A strict-correlation bound on the ground state of three electrons hopping on 7 sites of a square lattice

A finite lattice model has three spin-½ electrons, at most two per site. The sites are A (1,0), B (2,0), C (0,1), D (1,1), E (2,1), F (1,2), G (2,2):

    A B
  C D E
    F G

The Coulomb pair energy 100/r is rounded to w = 100, 71, 50, 45 at squared distances r² = 1, 2, 4, 5. A pair on one site has w = 200. A neutralizing background, −(3/7)Σ_j w_ij, gives the rounded site energies v = A −273, B −262, C −249, D −318, E −297, F −273, G −262. With n_i counting the particles on site i, the Hamiltonian is Ĥ = T + Σ v_i n_i + W, where W is the total repulsion and T hops with amplitude −t = −5 along the bonds AB, AD, BE, CD, DE, DF, EG, FG. E₀ is its lowest eigenvalue.

Bounds are rounded outwards (lower ones down, upper ones up). Gaps come from the printed numbers.

The pair energies are
    A   B   C   D   E   F   G
A 200 100  71 100  71  50  45
B     200  45  71 100  45  50
C         200 100  50  71  45
D             200 100 100  71
E                 200  71 100
F                     200 100
G                         200

Upper bounds. Without hopping, the best configuration (list of occupied sites) is AEF, with repulsion 71 + 50 + 71 = 192 and site energy −843, so E₀ ≤ −651. A trial vector from diagonalizing 147 states of least |S_z| gives E₀ ≤ −658.22, with ⟨n⟩ = A 0.37, B 0.62, C 0.05, D 0.67, E 0.30, F 0.37, G 0.62. Gaps are relative to the 7.22 that hopping gains.

Lower bounds. For any potential u, Ĥ = (T + Σ (v_i + u_i) n_i) + (W − Σ u_i n_i). The first part describes free fermions, and is at least the sum of its lowest filled levels, which are rounded down here. The second is classical, and is at least its minimum over the 77 configurations.
1. Take u = 0. The filled levels sum to −2·320.56 − 297.26 = −938.38. The classical minimum is 140, at BCG. So E₀ ≥ −798.38 (gap 1941%).
2. Take u = −v, which leaves bare hopping. The filled levels sum to −2·12.63 − 5.00 = −30.26. The classical minimum is 192 − 843 = −651, at AEF. So E₀ ≥ −681.26 (gap 319%).
3. Take the mean field of the trial occupations, Σ_{j≠i} w_ij ⟨n_j⟩ + 100⟨n_i⟩, rounded and shifted: u = (42, 31, 0, 69, 81, 42, 31). The filled levels sum to −2·255.66 − 245.98 = −757.30. The classical minimum is 192 − 165 = 27, at AEF. So E₀ ≥ −730.30 (gap 998%).
4. Maximize over u, which is Kohn–Sham theory with the strictly correlated functional, and round: u = (11, 0, 5, 57, 35, 11, 0). The filled levels sum to −2·274.03 − 267.00 = −815.06. The classical minimum is 192 − 57 = 135, at AEF (tied with BCG and BDG). So E₀ ≥ −680.06 (gap 302%).

Before u is rounded, mixtures of the free ground states and of the classical minima share one density, A 0.50, B 0.50, C 0.01, D 0.49, E 0.50, F 0.50, G 0.50 (uncertified). The determinant of the filled levels is itself a trial state, with energy at most −608.8, which is worse than not hopping at all. The gap of 21.84 has two sources: the trial vector lies 15.10 above step 4's sum of levels and 6.74 above its classical minimum. Eight of the vector's likeliest configurations are
configuration | repulsion W | Σu | W − Σu above its minimum | probability
BDG | 71 + 50 + 71 = 192 | 57 | 0 | 0.457
AEF | 71 + 50 + 71 = 192 | 57 | 0 | 0.228
ADG | 100 + 45 + 71 = 216 | 68 | 13 | 0.079
BDF | 71 + 45 + 100 = 216 | 68 | 13 | 0.079
BCG | 45 + 50 + 45 = 140 | 5 | 0 | 0.032
ADF | 100 + 50 + 100 = 250 | 79 | 36 | 0.016
AEG | 71 + 45 + 100 = 216 | 46 | 35 | 0.013
BEF | 100 + 45 + 71 = 216 | 46 | 35 | 0.013

Changing the hopping, with u optimized anew and each gap relative to that hopping's gain:
t | E₀ ≥, with u = 0 | E₀ ≥, best u | E₀ ≤ | gap
2 | −793.9 | −662.26 | −651.82 | 1273%
5 | −798.4 | −680.06 | −658.22 | 302%
20 | −855.4 | −769.93 | −728.05 | 54%
50 | −1016.0 | −950.47 | −897.86 | 21%
200 | −1915.3 | −1855.87 | −1795.68 | 5.3%